Spin conditions in density-matrix bounds: CoS, (13e, 9o)

The bond length is set to 1.98 Å. H is the Coulomb Hamiltonian of 13 electrons in the 9 natural orbitals of a CASSCF/def2-SVP solution, averaged equally over ⁴A₁ and ²A₁, with 15 inner orbitals (9 a₁, 3 b₁, 3 b₂) kept full. This finite model is defined by its integrals in double precision, and its lower bounds say nothing about the continuum.

Orbitals (C2v labels; main atomic weights):
1 (a₁): σ; S 3p 78%, Co 4s 20%
2 (b₁), 3 (b₂): π; S 3p 65%, Co 3d 34%
4 (a₁): Co 3dδ
5 (a₁): σ on Co; Co 3d 78%, Co 4s 19%
6 (a₂): Co 3dδ
7 (b₁), 8 (b₂): π*; Co 3d 66%, S 3p 33%
9 (a₁): σ*; Co 4s 56%, Co 3d 19%

The determinant Φ with occupations |222221110⟩ and unpaired spins up lies at −1778.4553 hartree. E is H's lowest quartet eigenvalue, in millihartree (mEh) from there, and −E will be called the correlation energy. How much does each way of imposing the spin tighten the lower bound, and can the bounds order the quartet and the doublet of this H?

Energy bounds are rounded outwards (lower ones down, upper ones up). The gaps and percentages that follow come from the printed numbers.

⟨H⟩ is linear in the one- and two-electron density matrices (the moments), so its minimum under conditions that every state obeys is a lower bound, here certified in interval arithmetic. The minimizing moments are called the optimum. With annihilators a, occupations n = a†a and their total N, ⟨B†B⟩ ≥ 0 for any linear combination B of monomials aa (D), a†a† (Q) or a†a (G). For aaa (T1) or a†aa (T2), the three-electron terms cancel in ⟨B†B + BB†⟩ ≥ 0. T2′ is ⟨B†B + CC†⟩ ≥ 0, where C is of type a†aa and B adds single annihilators to it.

Full CI (240 ⁴A₁ functions) gives a state Ψ with the leading weights |222221110⟩ 0.759, |212211211⟩ 0.030, |221211121⟩ 0.030, |211221220⟩ 0.029, |222211111⟩ 0.026, |222201112⟩ 0.013 and occupations 1.931, 1.884, 1.884, 1.980, 1.815, 1.016, 1.115, 1.115, 0.259. Another quartet lies only about 2.3 mEh higher, so an optimum may resemble a mixture of states more than Ψ. Ψ proves E ≤ −148.05 and is numerically exact, so a lower bound's gap to that is its own slack. The lowest doublet (²A₁, led by |222221110⟩ 0.317, |222122020⟩ 0.118) is at most −119.45 and the lowest sextet (⁶A₁, led by |222211111⟩ 0.531, |122221111⟩ 0.150) is at most −106.1.

With only ⟨X(N − 13)⟩ = 0, for X = 1 or a†a, every spin is admitted. ⟨X(S_z − 3/2)⟩ = 0 admits every S ≥ 3/2. ⟨S²⟩ = 15/4 on spin-averaged moments admits mixtures, such as 5/8 doublet and 3/8 sextet (5/8×3/4 + 3/8×35/4 = 15/4). Those trial states give 5/8×(−119.45) + 3/8×(−106.1) ≈ −114.4, which is above E, so this mixture does no harm. One can also fix ⟨S²⟩ together with any S_z of the quartet. In the top component, S_z = 3/2, which is Ψ's and has 8 ↑ and 5 ↓ electrons, ⟨S₋S₊⟩ = 15/4 − 3/2×5/2 = 0, so ⟨XS₊⟩ = 0 as well.

Lower bounds on E, with gaps over the correlation energy (– was not run):
imposed | moments | DQG | DQG+T1 | DQG+T1+T2′ | seconds | ⟨S²⟩ at DQG
no spin | 498 | −186.0 (26%) | −184.1 (24%) | −157.53 (6.4%) | 0.3/0.6/4.7 | 2.98
S², averaged | 498 | −185.1 (25%) | −183.3 (24%) | −157.51 (6.4%) | 0.2/0.4/3.7 | 3.75
S_z = 3/2 alone | 1,279 | −174.0 (18%) | −163.55 (10%) | – | 1.7/2.6 | 4.05
S², S_z = 1/2 | 1,279 | −183.9 (24%) | −182.4 (23%) | – | 1.3/2.4 | 3.75
S², S_z = 3/2, S₊ | 1,279 | −171.1 (16%) | −159.89 (8.0%) | −150.23 (1.5%) | 1.5/2.7/26 | 3.75

The top component closes 38% of the averaged DQG gap. In a true quartet, the projection theorem gives that component's n↑, n↓ = n/2 ± 2/5 ⟨s·S⟩ for an orbital with occupation n and spin s. At the DQG optima (uncertified):
orbital | n↑, n↓ in Ψ | top component | averaged n | averaged ⟨s·S⟩ | implied n↑, n↓
1 | 0.963, 0.968 | 0.960, 0.958 | 1.887 | 0.031 | 0.956, 0.931
2 | 0.999, 0.885 | 0.995, 0.853 | 1.864 | 0.152 | 0.993, 0.871
3 | 0.999, 0.885 | 0.995, 0.853 | 1.864 | 0.152 | 0.993, 0.871
4 | 0.998, 0.981 | 0.989, 0.680 | 1.543 | 0.582 | 1.004, 0.539
5 | 0.923, 0.893 | 0.916, 0.824 | 1.718 | 0.100 | 0.899, 0.819
6 | 0.990, 0.026 | 0.982, 0.341 | 1.410 | 0.737 | 1.000, 0.410
7 | 0.997, 0.118 | 0.993, 0.185 | 1.211 | 0.965 | 0.992, 0.220
8 | 0.997, 0.118 | 0.993, 0.185 | 1.211 | 0.965 | 0.992, 0.220
9 | 0.134, 0.125 | 0.177, 0.122 | 0.293 | 0.066 | 0.173, 0.120
No quartet has n₄↑ = 1.004.

With S_z = 3/2 alone, the DQG optimum breaks ⟨XS₊⟩ = 0 for X = a†₆↓a₆↑.
term of XS₊ | Ψ | that optimum
a†₁↑a†₆↓a₆↑a₁↓ | −0.002 | −0.001
a†₂↑a†₆↓a₆↑a₂↓ | 0.000 | 0.001
a†₃↑a†₆↓a₆↑a₃↓ | 0.000 | 0.001
a†₄↑a†₆↓a₆↑a₄↓ | 0.001 | 0.006
a†₅↑a†₆↓a₆↑a₅↓ | −0.005 | 0.007
n₆↓ − n₆↑n₆↓ | 0.010 | 0.029
a†₆↓a†₇↑a₇↓a₆↑ | 0.004 | 0.011
a†₆↓a†₈↑a₈↓a₆↑ | 0.004 | 0.011
a†₆↓a†₉↑a₉↓a₆↑ | −0.012 | −0.001
sum | 0.000 | 0.064

Even in the top component, the DQG optimum violates T1, for example on orbitals 4, 6 [Co 3dδ] and 8 [π*]. For B = a₈↓a₆↓a₄↓ (braces are anticommutators), {B†, B} = n₄↓n₆↓n₈↓ + (1−n₄↓)(1−n₆↓)(1−n₈↓) = 1 − n₄↓ − n₆↓ − n₈↓ + n₄↓n₆↓ + n₄↓n₈↓ + n₆↓n₈↓ has the mean 0.006 in Ψ, but −0.021 in that optimum. Alone, this inequality gains next to nothing.

There too, the DQG optimum violates T2, for example on orbitals 2 [π], 4 [Co 3dδ], 5 [σ on Co], 6 [Co 3dδ] and 7, 8 [π*]. Take B₁ = a†₂↓a₇↓a₆↓, B₂ = a†₈↓a₇↓a₅↓ and B₃ = a†₈↓a₇↓a₄↓.
rounded mean of | Ψ | DQG
{B₁†, B₁} = (1−n₂↓)n₆↓n₇↓ + n₂↓(1−n₆↓)(1−n₇↓) = n₂↓ − n₂↓n₆↓ − n₂↓n₇↓ + n₆↓n₇↓ | 0.869 | 0.637
{B₂†, B₂} = n₅↓n₇↓(1−n₈↓) + (1−n₅↓)(1−n₇↓)n₈↓ | 0.059 | 0.039
{B₃†, B₃} = n₄↓n₇↓(1−n₈↓) + (1−n₄↓)(1−n₇↓)n₈↓ | 0.059 | 0.039
{B₁†, B₂} = [n₇↓ + (1−n₇↓)]a†₆↓a†₈↓a₅↓a₂↓ = a†₆↓a†₈↓a₅↓a₂↓ | 0.026 | 0.090
{B₁†, B₃} = [n₇↓ + (1−n₇↓)]a†₆↓a†₈↓a₄↓a₂↓ = a†₆↓a†₈↓a₄↓a₂↓ | 0.067 | 0.123
{B₂†, B₃} = [n₇↓(1−n₈↓) − (1−n₇↓)n₈↓]a†₅↓a₄↓ = (n₇↓ − n₈↓)a†₅↓a₄↓ | −0.008 | −0.044
For B = B₁ − 2B₂ − 2B₃, the last column gives ⟨B†B + BB†⟩ = 0.637 + 4×0.039 + 4×0.039 − 4×0.090 − 4×0.123 − 8×0.044 = −0.255, against 0.905 in Ψ. Alone, this 3×3 block gains next to nothing.

With averaged moments, the DQG optimum violates T1, for example on orbitals 1 [σ], 5 [σ on Co] and 9 [σ*]. Take B₁ = a₉↓a₅↑a₁↑ and B₂ = a₉↑a₅↓a₅↑.
rounded mean of | averaged Ψ | DQG
{B₁†, B₁} = n₁↑n₅↑n₉↓ + (1−n₁↑)(1−n₅↑)(1−n₉↓) = 1 − n₁↑ − n₅↑ − n₉↓ + n₁↑n₅↑ + n₁↑n₉↓ + n₅↑n₉↓ | 0.059 | 0.054
{B₂†, B₂} = n₅↑n₅↓n₉↑ + (1−n₅↑)(1−n₅↓)(1−n₉↑) | 0.034 | −0.002
{B₁†, B₂} = −[n₅↑ + (1−n₅↑)]a†₁↑a†₉↓a₉↑a₅↓ = −a†₁↑a†₉↓a₉↑a₅↓ | 0.023 | 0.023
The last column's −0.002 for B₂ is already impossible, and the cross term makes it worse. For B = B₁ − 2B₂, ⟨B†B + BB†⟩ = 0.054 − 4×0.002 − 4×0.023 = −0.046, against 0.103 in the averaged Ψ.

The doublet is bounded with averaged moments and ⟨S²⟩ = 3/4. With the top component's bounds and the two trial energies, that encloses its height above the quartet.
conditions | doublet ≥ | at least | at most
DQG | −173.7 | −173.7 − (−148.05) = −25.65 | −119.45 − (−171.1) = 51.65
DQG+T1 | −172.4 | −172.4 − (−148.05) = −24.35 | −119.45 − (−159.89) = 40.44
DQG+T1+T2′ | −136.26 | −136.26 − (−148.05) = 11.79 | −119.45 − (−150.23) = 30.78
DQG+T1+T2′ proves that the quartet is the lower of the two in these orbitals, and the last rung pins the splitting to a width of 18.99, or 66% of the trial energies' difference.